Counting the levels of the attractive Hellmann potential

In the continuum in three dimensions, H = −½∇² + V(r) in atomic units, with V(r) = −(1 + e^(−0.2r))/r. For E = −0.01, −0.02 and −0.05, limit the number N(ℓ) of levels below E with angular momentum ℓ, and the total Σ(2ℓ + 1)N(ℓ).

Limits and their constants are rounded outwards to the digits shown (lower ones down, upper ones up), before being turned into whole counts. The tables' limits and the percentages come from the printed numbers.

In t = ln r, N(ℓ) counts the levels of −d²/dt² − q below −λ², where λ = ℓ + ½ and q = r²(E − V)/0.5. At E = −0.01, q = r(2 − 0.02r + 2e^(−0.2r)), which peaks at r ≈ 50 and vanishes at 100. As q ≤ 50.01 ≤ 7.5², only ℓ ≤ 6 can count (Hardy). Each nodal interval needs its own share of ∫q₊^p dt, where q₊ = max(q, 0) (Bargmann for p = 1, otherwise Glaser–Martin–Grosse–Thirring):
∫q₊ dt ≈ 110.00, times 1/2, gives N ≤ 55.01/λ
∫q₊² dt ≈ 3538.3, times 3/16, gives N ≤ 663.5/λ³
∫q₊⁴ dt ≈ 5864000, times 945/8192, gives N ≤ 676500/λ⁷
∫√q₊ dt ≈ 24.686, times 2/π, gives N ≤ 15.72, as V is monotonic (Calogero–Cohn)
Solvable wells in t, with y ∝ r^b, give both limits. Morse's c + A(2y − y²) has ⌈(√A − √(λ² − c))/|b| − ½⌉ levels. A negative count means none. Interval arithmetic proves:
(a) Aimed at ℓ = 0, y = r/50 allows q ≥ 50(2y − y²), so N ≥ ⌈6.571 − λ⌉.
(b) Aimed at ℓ = 4, y = r/50 allows q ≤ 5.01 + 45(2y − y²), so N ≤ ⌈6.209 − √(λ² − 5.01)⌉ for λ² > 5.01.
(c) Aimed at ℓ = 0, y = (r/50)^(3/4) allows q ≤ 0.01 + 50(2y − y²), so N ≤ ⌈8.929 − 4√(λ² − 0.01)/3⌉.
The table has the three integral limits that depend on λ, which are to be rounded down, and the lettered ones, which are to be rounded up. Then come the range that all the limits prove, Calogero and Cohn's included, and the true N from a validated node count.
ℓ | p=1 | p=2 | p=4 | (a) | (b) | (c) | proved | N
0 | 110.1 | 5310 | 86600000 | 6.07 | none | 8.28 | 7–9 | 7
1 | 36.7 | 197 | 39600 | 5.07 | none | 6.94 | 6–7 | 6
2 | 22.1 | 42.5 | 1110 | 4.07 | 5.10 | 5.60 | 5–6 | 5
3 | 15.8 | 15.5 | 106 | 3.07 | 3.52 | 4.27 | 4 | 4
4 | 12.3 | 7.29 | 18.2 | 2.07 | 2.31 | 2.94 | 3 | 3
5 | 10.1 | 3.99 | 4.45 | 1.07 | 1.19 | 1.60 | 2 | 2
6 | 8.47 | 2.42 | 1.38 | 0.07 | 0.11 | 0.27 | 1 | 1
The total, 140, is bracketed by 7 + 18 + 25 + 28 + 27 + 22 + 13 = 140 and 9 + 21 + 30 + 28 + 27 + 22 + 13 = 150. For ℓ ≤ 6, Bargmann alone allows 755, and all the integrals 349. Numerically, as λ rises from ½, N drops at λ ≈ 1.29, 2.17, 3.00, 3.82, 4.67, 5.60 and 6.57. These have Σλ ≈ 27.12 and Σλ³ ≈ 656.2, which are 49% and 99% of their Lieb–Thirring limits, 55.01 and 663.5.

At E = −0.02, q = r(2 − 0.04r + 2e^(−0.2r)), which peaks at r ≈ 24 and vanishes at 50.0. As q ≤ 25.36 ≤ 5.5², only ℓ ≤ 4 can count. The integrals are about 59.9995, 1018.3, 441800 and 18.215, so N ≤ 29.9998/λ, 191.0/λ³, 50970/λ⁷ and 11.60.
(a) Aimed at ℓ = 0, y = r/24 allows q ≥ 25(2y − y²), so N ≥ ⌈4.500 − λ⌉.
(b) Aimed at ℓ = 3, y = r/24 allows q ≤ 5.56 + 20(2y − y²), so N ≤ ⌈3.973 − √(λ² − 5.56)⌉ for λ² > 5.56.
(c) Aimed at ℓ = 0, y = (r/22)^(3/4) allows q ≤ 26(2y − y²), so N ≤ ⌈6.299 − 4λ/3⌉.
ℓ | p=1 | p=2 | p=4 | (a) | (b) | (c) | proved | N
0 | 59.9996 | 1530 | 6530000 | 4.00 | none | 5.64 | 4–6 | 5
1 | 19.9999 | 56.6 | 2990 | 3.00 | none | 4.30 | 3–5 | 4
2 | 11.99992 | 12.3 | 83.6 | 2.00 | 3.15 | 2.97 | 2–3 | 3
3 | 8.58 | 4.46 | 7.93 | 1.00 | 1.39 | 1.64 | 1–2 | 2
4 | 6.67 | 2.10 | 1.37 | 0.00 | 0.15 | 0.30 | 0–1 | 1
The total, 55, is bracketed by 4 + 9 + 10 + 7 = 30 and 6 + 15 + 15 + 14 + 9 = 59.

At E = −0.05, q = r(2 − 0.1r + 2e^(−0.2r)), which peaks at r ≈ 8.7 and vanishes at 20.3. As q ≤ 12.89 ≤ 4.5², only ℓ ≤ 3 can count. The integrals are about 29.823, 263.76, 30637 and 12.591, so N ≤ 14.92/λ, 49.46/λ³, 3535/λ⁷ and 8.02.
(a) Aimed at ℓ = 0, y = r/8.7 allows q ≥ −0.12 + 13(2y − y²), so N ≥ ⌈3.105 − √(λ² + 0.12)⌉.
(b) Aimed at ℓ = 0, y = (r/8.7)^(3/4) allows q ≤ 13(2y − y²), so N ≤ ⌈4.308 − 4λ/3⌉.
ℓ | p=1 | p=2 | p=4 | (a) | (b) | proved | N
0 | 29.9 | 396 | 453000 | 2.49 | 3.65 | 3–4 | 4
1 | 9.95 | 14.7 | 207 | 1.56 | 2.31 | 2–3 | 2
2 | 5.97 | 3.17 | 5.80 | 0.58 | 0.98 | 1 | 1
3 | 4.27 | 1.16 | 0.55 | −0.42 | −0.35 | 0 | 0
The total, 15, is bracketed by 3 + 6 + 5 = 14 and 4 + 9 + 5 = 18.

Where the rounded working above lands on a short decimal, the bound is taken one unit further out, to allow for the digits not shown.